Two biased qubits with antisymmetric exchange, and one mode with anisotropic coupling

With Pauli matrices X, Y, Z and an untruncated oscillator a, in units of a's quantum,
H = 0.1(X₁ + X₂) + 0.25(Z₁ + Z₂) − 0.5(X₁Z₂ − Z₁X₂) + a†a + [(0.6(X₁ − X₂) − 0.3i(Y₁ − Y₂))a† + h.c.].
Bound the ground energy E from below, by sums of squares and by constraints on the ground state's moments.

Bounds are rounded outwards (lower ones down, upper ones up). Gaps and percentages come from the printed numbers, unless stated otherwise.

H is real. A Ritz state with up to 12 quanta gives E ≤ −1.82288389, which is S ≈ 0.687 below the uncoupled level at −1.136. Dropping the square A†A with A = 0.6(X₁ − X₂) − 0.3i(Y₁ − Y₂) + a leaves −0.9 + 0.1(X₁ + X₂) − 0.11(Z₁ + Z₂) + 0.72X₁X₂ − 0.5(X₁Z₂ − Z₁X₂) + 0.18Y₁Y₂, so E ≥ −2.3275, a gap of 0.73 S.

Any other squares A†A may be dropped too, if what remains acts on the qubits alone. Letting A combine a, a† and qubit operators of the same symmetry gives −1.9037, closing 84% of that gap. Further terms in A, the best pair first, with the runners-up in brackets:
Z₁Z₂a and Z₁Z₂a†: −1.8659, 91% closed (in their place, the pair with Y₁Y₂a would reach about −1.8674 and that with Z₁a −1.8687).
X₁a and X₁a†: −1.8378, 97% closed (in their place, the pair with iY₁Z₂a would reach about −1.8378 and that with X₂a −1.8388).
iY₁a and iY₁a†: −1.8343, 98% closed (in their place, the pair with Z₁a would reach about −1.8354 and that with iZ₁Y₂a −1.8365).
Z₁X₂a and Z₁X₂a†: −1.8319, 98% closed (in their place, the pair with X₂a would reach about −1.8327 and that with iY₁X₂a −1.8329).

Pruned and rounded, such a certificate is H = R + Σ Qᵢⱼvᵢ†vⱼ, with Q positive semidefinite and given by its lower triangle:
v = (X₁, iY₁, X₂, iY₂, iX₁Y₂, iY₁X₂, Z₁X₂, Z₁Z₂, a, a†),
Q = [0.391; −0.037, 0.17; −0.333, 0.069, 0.392; 0.11, −0.105, −0.146, 0.097; −0.081, −0.067, 0.08, 0.011, 0.061; −0.112, −0.07, 0.069, 0.018, 0.058, 0.074; 0.016, 0.112, 0.015, −0.062, −0.054, −0.061, 0.082; −0.019, −0.135, −0.018, 0.074, 0.065, 0.073, −0.096, 0.117; 0.53, −0.195, −0.562, 0.256, −0.067, −0.075, −0.08, 0.096, 0.909; 0.07, 0.105, −0.038, −0.044, −0.067, −0.075, 0.08, −0.096, 0, 0.091].
Expanding reproduces H's terms with oscillators, here up to adjoints:
X₁a: 0.53 + 0.07 = 0.6
iY₁a: 0.195 + 0.105 = 0.3
X₂a: −0.562 − 0.038 = −0.6
iY₂a: −0.256 − 0.044 = −0.3
a†a: 0.909 + 0.091 = 1
iX₁Y₂a: 0.067 − 0.067 = 0
iY₁X₂a: 0.075 − 0.075 = 0
Z₁X₂a: −0.08 + 0.08 = 0
Z₁Z₂a: 0.096 − 0.096 = 0
What remains is R = −1.475 + 0.2X₁ + 0.146Z₁ + 0.24X₂ − 0.042Z₂ + 0.442X₁X₂ − 0.07X₁Z₂ + 0.21Y₁Y₂ + 0.128Z₁X₂ − 0.24Z₁Z₂, whose lowest eigenvalue gives E ≥ −1.972. This short version closes 70% of the first gap.

Allowing every A that is linear in the oscillator is the same as minimizing ⟨H⟩ over moments of degree 2 with all ⟨A†A⟩ ≥ 0, and gives −1.8314. An eigenstate also has ⟨[H, O]⟩ = 0, which that optimum violates. Of the most violated cases, these four gain most, with shares from unrounded bounds:
[H, X₁Z₂a] = −0.6Z₂ − 0.3(X₁X₂ + Z₁Z₂) + 0.6iX₁Y₂ − 0.2iX₁Y₂a − X₁Z₂a + 0.5iY₁Z₂a + 0.6(X₁X₂a² − X₁X₂a†a + Z₁Z₂a² − Z₁Z₂a†a) + 1.2i(X₁Y₂a² + X₁Y₂a†a) has the mean −0.080. Imposed alone, it closes 27% of what is left.
[H, Y₁Y₂a] = −0.3i(Y₁ − Y₂) − 0.6i(Y₁Z₂ − Z₁Y₂) − 0.5i(X₁Y₂a + Y₁X₂a) − Y₁Y₂a + 0.2i(Y₁Z₂a + Z₁Y₂a) − 1.2i(Y₁Z₂a² + Y₁Z₂a†a − Z₁Y₂a² − Z₁Y₂a†a) has the mean 0.12. Imposed alone, it closes 22% of what is left.
[H, X₁X₂a] = 0.6(X₁ − X₂) + 0.3(X₁Z₂ − Z₁X₂) + i(Y₁a − Y₂a) − X₁X₂a + 0.5i(X₁Y₂a + Y₁X₂a) − 0.6(X₁Z₂a² − X₁Z₂a†a − Z₁X₂a² + Z₁X₂a†a) has the mean −0.057. Imposed alone, it closes 19% of what is left.
[H, Z₂a] = −0.3X₂ + 0.6iY₂ − 0.6X₁Z₂ + 0.3iY₁Z₂ − 0.2iY₂a − Z₂a − iZ₁Y₂a + 0.6(X₂a² − X₂a†a) + 1.2i(Y₂a² + Y₂a†a) has the mean 0.055. Imposed alone, it closes 14% of what is left.
A ground state has ⟨O†[H, O]⟩ ≥ 0 as well, since O cannot lower its energy. One case limits the fourth moment:
O = a²: ⟨1.2(X₁a†²a − X₂a†²a) − 0.6i(Y₁a†²a − Y₂a†²a) + 2a†²a²⟩ ≤ 0.

In the table O runs over the products whose commutator fits the degree, and ⟨Oᵢ†[H, Oⱼ]⟩ is a positive matrix.
constraints | moments | lower bound | gap/S | time
degree 2: squares | 51 | −1.8314 | 0.012 | 10 ms
and [H, O] | 51 | −1.82329 | 5.9e-4 | 20 ms
and O†[H, O] | 51 | −1.82323 | 5.0e-4 | 40 ms
degree 4: squares alone | 125 | −1.8314 | 0.012 | 70 ms
and O†[H, O] for O = a² | 125 | −1.8240 | 0.0016 | 40 ms
and [H, O] | 125 | −1.822938 | 7.9e-5 | 50 ms
and O†[H, O] | 125 | −1.82288391* | 2.9e-8 | 0.3 s
*Proved, but the solver was too inaccurate to tell whether these constraints give more.
Squares of degree 4 alone gain nothing, as their quartic terms cannot cancel. The solver's residuals are bounded with the ground state's ‖aᵏψ‖ ≤ 1.8ᵏ, which follows from taking those powers for O. Maximizing ⟨H⟩ under the last row's constraints gives E ≤ −1.8228825 with no trial state.

With ⟨H⟩ held below the Ritz bound, the sixth row encloses these moments of the equal mixture of ground states:
moment | first row's optimum (uncertified) | proved
⟨X₁⟩ | −0.761 | [−0.86, −0.84]
⟨Z₁⟩ | −0.378 | [−0.402, −0.398]
⟨X₂⟩ | 0.723 | [0.79, 0.82]
⟨Z₂⟩ | −0.453 | [−0.483, −0.480]
⟨X₁Z₂⟩ | 0.532 | [0.533, 0.536]
⟨Z₁X₂⟩ | −0.475 | [−0.469, −0.466]
⟨X₁a⟩ | −0.902 | [−0.903, −0.898]
⟨iY₁a⟩ | −0.026 | [−0.0198, −0.0190]
⟨X₂a⟩ | 0.866 | [0.863, 0.868]